Two electrons in an elliptic quantum dot

Two electrons in a trap with frequencies 1 and 2 have the relative Hamiltonian H = p² + ¼[x² + 4y²] + λ/r on ℝ², in oscillator units, with λ = 20. E₁ ≤ E₂ ≤ … are its singlet levels that are odd in x and odd in y.

Bounds, including ρ, are rounded outwards (lower ones down, upper ones up). Gaps come from the printed numbers.

At λ = 0, the levels (i + ½) + 2(j + ½), with i odd and j odd, begin with 4.5 at (1, 1), 6.5 at (3, 1), 8.5 at (1, 3), 8.5 at (5, 1), 10.5 at (3, 3), 10.5 at (7, 1), 12.5 at (1, 5), 12.5 at (5, 3), 12.5 at (9, 1) and 14.5 at (3, 5). The tangent 20/r ≥ 30/3.52 − 10r²/3.52³ takes 0.91713 off each squared trap frequency, leaving modes 0.28787 and 1.75581. So E₁ ≥ 11.588 from 8.52273 + 1.5 × 0.28787 + 1.5 × 1.75581 and E₂ ≥ 12.163 from 8.52273 + 3.5 × 0.28787 + 1.5 × 1.75581.

Trial functions are rᵏ sin lθ exp(−0.35r²), with θ the angle from the x axis and |l| ≤ k ≤ D. H sends rᵏ to (l² − k²)rᵏ⁻² + λrᵏ⁻¹ + (1.4k + 1.4)rᵏ + (0.51 − 0.75 cos²θ)rᵏ⁺², and between l = 2, 4 and 6, cos²θ has diagonal 1/2, 1/2, 1/2 and couplings 1/4 and 1/4.

Levels rise with λ, and if Eₙ₊₁ ≥ ρ, a state with mean η < ρ and variance σ² proves Eₙ ≥ η − σ²/(ρ − η). So start from E₁₀ ≥ 14.5, and raise λ while the Ritz value of E₉ (D = 28) stays under that.
λ | Ritz values just below η | η − σ²/(ρ − η) | from here on
4.5 | 11.97, 12.25, 13.83, 14.05 | 14.3441 − (7.0×10⁻⁸)/(14.5 − 14.3441) | E₉ ≥ 14.344
5 | 10.71, 12.13, 12.44, 13.98 | 14.2147 − (3.4×10⁻⁷)/(14.344 − 14.2147) | E₈ ≥ 14.214
5.5 | 10.50, 10.91, 12.28, 12.63 | 14.1241 − (2.0×10⁻⁷)/(14.214 − 14.1241) | E₇ ≥ 14.124
9.5 | 10.32, 11.88, 12.44, 13.54 | 14.0667 − (4.9×10⁻⁸)/(14.124 − 14.0667) | E₆ ≥ 14.066
11 | 9.31, 10.86, 12.39, 12.97 | 13.9962 − (4.5×10⁻⁸)/(14.066 − 13.9962) | E₅ ≥ 13.996
14 | 10.34, 11.89, 13.37 | 13.9719 − (4.7×10⁻⁹)/(13.996 − 13.9719) | E₄ ≥ 13.971
15.5 | 10.83, 12.38 | 13.8542 − (8.8×10⁻⁹)/(13.971 − 13.8542) | E₃ ≥ 13.854
20 | 12.20 | 13.7813 − (1.6×10⁻⁹)/(13.854 − 13.7813) | E₂ ≥ 13.781

At λ = 20, take ρ = 13.781. The same inequality, Temple's, now bounds E₁ from the unrounded η and σ². E₁'s gap is relative to its Coulomb shift 7.70.
D | functions | E₁ | σ² for E₁ | gap | time
4 | 4 | [8.40, 13.21] | 2.8 | 62% | 6 ms
6 | 9 | [11.66, 12.49] | 1.1 | 11% | 8 ms
8 | 16 | [12.03, 12.27] | 0.35 | 3.1% | 9 ms
12 | 36 | [12.1979, 12.2062] | 0.013 | 0.11% | 20 ms
16 | 64 | [12.204873, 12.204972] | 0.00015 | 0.0013% | 30 ms
24 | 144 | [12.204961906, 12.204961910] | 4.6×10⁻⁹ | 5.2×10⁻⁸% | 90 ms
Neither 6.5 nor 12.163 could have served as Temple's ρ for E₁. E₁'s trial state has weights 0.4268, 0.4101, 0.1341, 0.0253, 0.0034, 0.0003 in l = 2, 4, 6, 8, 10, 12, and under 0.0001 in each other l.